Two-dimensional H₂⁺ at a bond length of 2 in an elliptical cavity, odd in z: a moment bootstrap for the energy, and which identities to add

An electron moves in the xz plane around two fixed nuclei on the z axis: A, of charge 1, at z = −1, and B, of charge 1, at z = 1. Its distances are a from A and b from B. A hard wall confines it to a + b ≤ 3. E is the lowest level that is odd in z. In atomic units, without the constant Coulomb energy between A and B,
  H = −∇²/2 + V, with V = −1/a − 1/b.
A large variational calculation gives E ≈ −0.78581 (computed). The task is to prove a lower bound without a basis set.

The configurations are |a − b| ≤ 2 ≤ a + b ≤ 3. Let c = (a² + b² − 4)/(2ab), the cosine of the angle between the directions to A and B. Also z = (a² − b²)/4. The lowest state is unique and has no nodes beyond those that its symmetry forces, so it is χ times a function of a and b that is symmetric in a and b, where χ = z. As ∇²χ = 0, ∇²(χf) = χΔf, where Δf = ∇²f + 2∇χ·∇f/χ. Then
  |∇a|² = 1, |∇b|² = 1, ∇a·∇b = c, Δa = 2/(az) + 3/a, Δb = 3/b − 2/(bz).

Let ψ be the lowest state, ⟨X⟩ the mean of X with weight |ψ|², and g = ∇ ln(ψ/χ). For any function f, ⟨f(H − E)⟩ = 0, which after integrating by parts reads
  ⟨f|g|²/2 + f(V − E) − Δf/4⟩ = 0.
For any vector field Y, integrating by parts gives
  ⟨Y·g + div Y/2⟩ = 0,
where div includes the weight |χ|², so that div(h∇v) = ∇h·∇v + hΔv. Here Y and ∇f must stay bounded near the charges, have no jumps, and grow at most like a power, so that no boundary term is left. The bootstrap keeps a few of these identities, forgets that they come from a wave function, and allows any probability distribution of the configuration and of g that satisfies them. The bound is the lowest energy of any allowed distribution. An identity that this distribution already satisfies can't improve it alone. One that it violates may not either, if other distributions tie with it. To prove a bound, add the identities with multipliers, so that f and Y become sums. Completing the square in g gives
  ⟨f(V − E) − Δf/4 + div Y/2 − |Y|²/(2f)⟩ ≤ 0, provided that f ≥ 0.
So if the function in these brackets is nowhere negative with E₀ in place of E, then (E − E₀)⟨f⟩ ≥ 0, and E ≥ E₀. “Proved” means that this was verified rigorously for all configurations by Bernstein subdivision. Proved bounds are rounded down, and the gaps and their percentages come from the bounds and E as printed. Limits are for ε → 0⁺, and a vanishing probability can still add to a mean that is large there. The distributions are rounded, so they meet even the kept identities only to within about 3% of their terms.

Each round scans a list of 16 simple identities for single additions, taking each f with its matching Y. It also looks for groups, by adding all the identities up to some degree and, if they gain, dropping the least useful in turn. It sets aside additions that gain too little, are numerically doubtful, or would bring more than 6 new identities or 17 in all. Of the rest it keeps the one with the largest estimate of ln(old gap/new gap)/(n + 1), even if another has a better bound. Here n is the number of identities added, and the gap is to the computed E. Any other additions shown are picked afterwards, and only if their bounds are worse and don't nearly tie. The tests on the distributions also come afterwards, and play no part in the choice.

Start with (1) and (2):
  (1) f = 1: ⟨|g|²⟩/2 − ⟨1/a⟩ − ⟨1/b⟩ − E = 0.
  (2) Y = ∇a + ∇b: ⟨∇a·g⟩ + ⟨∇b·g⟩ + ⟨1/(az)⟩ − ⟨1/(bz)⟩ + 3⟨1/a⟩/2 + 3⟨1/b⟩/2 = 0.
With f = 1 and Y = 2∇a + 2∇b, E ≥ −5.4 is proved, which leaves a gap of 4.6 to the computed E.
The allowed distribution with the lowest energy is about this one (computed), which no wave function has:
  probability 1 at a = 2.5, b = 0.5 (at the wall, on the axis, on the side of B), with g = −2∇a − 2∇b
  probability 11ε at a = 2 + ε, b = ε (at B), with g = −2∇a − 2∇b

Round 1. Some of the candidate identities, tested on this distribution with E = −5.4:
  (3) Y = a∇b + b∇a: ⟨b∇a·g⟩ + ⟨a∇b·g⟩ − ⟨a/(bz)⟩ + ⟨b/(az)⟩ + 3⟨a/b⟩/2 + 3⟨b/a⟩/2 + ⟨c⟩ = 0.
    Here the left side is −2.0 − 10.0 − 25.3 + 0.1 + 40.5 + 0.3 + 1.0 ≈ 4.6.
  (4) Y = ab∇a + ab∇b: ⟨ab∇a·g⟩ + ⟨ab∇b·g⟩ − ⟨a/z⟩ + ⟨b/z⟩ + ⟨a(4 + c)⟩/2 + ⟨b(4 + c)⟩/2 = 0.
    Here the left side is −5.00 − 5.00 − 1.67 + 0.33 + 6.25 + 1.25 ≈ −3.84.
  (5) Y = a∇a + b∇b: ⟨a∇a·g⟩ + ⟨b∇b·g⟩ + 4 = 0.
    Here the left side is −10.0 − 2.0 + 4.0 ≈ −8.0.
Adding identities to those kept so far would give (computed):
  (3): E ≥ −2.9
  (4): E ≥ −4.9
  (5): E ≥ −2.5
Keep (5). With f = 1 and Y = (2.01 − 0.53a)∇a + (2.01 − 0.53b)∇b, E ≥ −2.55 is proved, which leaves a gap of 1.8.
The allowed distribution with the lowest energy is about this one (computed), which no wave function has:
  probability 0.936 at a = 2.11, b = 0.24 (on the side of B), with g = −0.892∇a − 1.88∇b
  probability 0.064 at a = 1.93, b = 0.07 (between A and B, on the side of B), with g = −0.987∇a − 1.97∇b

Round 2. Some of the candidate identities, tested on this distribution with E = −2.55:
  (6) f = a + b: ⟨(a + b)|g|²⟩/2 − ⟨1/(az)⟩/2 + ⟨1/(bz)⟩/2 − 3⟨1/a⟩/4 − 3⟨1/b⟩/4 − 2 − ⟨a/b⟩ − ⟨b/a⟩ − E⟨a + b⟩ = 0.
    Here the left side is 6.68 − 0.22 + 2.27 − 0.36 − 3.61 − 2.00 − 9.99 − 0.11 + 5.94 ≈ −1.40.
  (3) as above.
    Here the left side is −0.4 − 4.7 − 9.4 + 0.10 + 15.0 + 0.2 + 0.4 ≈ 1.2.
  (7) f = a² + b²: ⟨(a² + b²)|g|²⟩/2 − 4 − ⟨a²/b⟩ − ⟨a⟩ − ⟨b²/a⟩ − ⟨b⟩ − E⟨a² + b²⟩ = 0.
    Here the left side is 12.8 − 4.0 − 20.8 − 2.1 − 0.03 − 0.2 + 11.4 ≈ −2.9.
  (8) Y = a²∇b + b²∇a: ⟨b²∇a·g⟩ + ⟨a²∇b·g⟩ − ⟨a²/(bz)⟩ + ⟨b²/(az)⟩ + 3⟨a²/b⟩/2 + 3⟨b²/a⟩/2 + ⟨ac⟩ + ⟨bc⟩ = 0.
    Here the left side is −0.10 − 9.9 − 19.5 + 0.02 + 31.2 + 0.04 + 0.9 + 0.1 ≈ 2.8.
  (9) Y = a²∇a + b²∇b: ⟨a²∇a·g⟩ + ⟨b²∇b·g⟩ + ⟨a/z⟩ − ⟨b/z⟩ + 5⟨a⟩/2 + 5⟨b⟩/2 = 0.
    Here the left side is −7.43 − 0.13 + 1.93 − 0.21 + 5.25 + 0.57 ≈ −0.02.
  (10) f = ab: ⟨ab|g|²⟩/2 + ⟨a/(bz)⟩/2 − ⟨b/(az)⟩/2 − 3⟨a/b⟩/4 − 3⟨b/a⟩/4 − ⟨a⟩ − ⟨b⟩ − ⟨c⟩/2 − E⟨ab⟩ = 0.
    Here the left side is 1.43 + 4.69 − 0.05 − 7.50 − 0.08 − 2.10 − 0.23 − 0.20 + 1.23 ≈ −2.81.
Adding identities to those kept so far would give (computed):
  (3), (6), (7), (8), (9) and (10): E ≥ −1.92
  (8): E ≥ −2.47
  (7), (8) and (9): E ≥ −2.41
  (9): no gain (meaning under about 1% of what is left to gain)
Keep (3), (6), (7), (8), (9) and (10). Leaving one of them out would give, for example (computed):
  (3), (6), (7), (8) and (9) alone: E ≥ −2.38
With f = 1 + 14a + 14b − 4.4a² − 10ab − 4.4b² and Y = (41.5 − 21.1a − 9b + 3a² − 0.8b²)∇a + (41.5 − 9a − 21.1b − 0.8a² + 3b²)∇b, E ≥ −1.96 is proved, which leaves a gap of 1.2.
One more round was tried, but did not end in a better proved bound.

With 9 identities, the gap is 25% of the first one.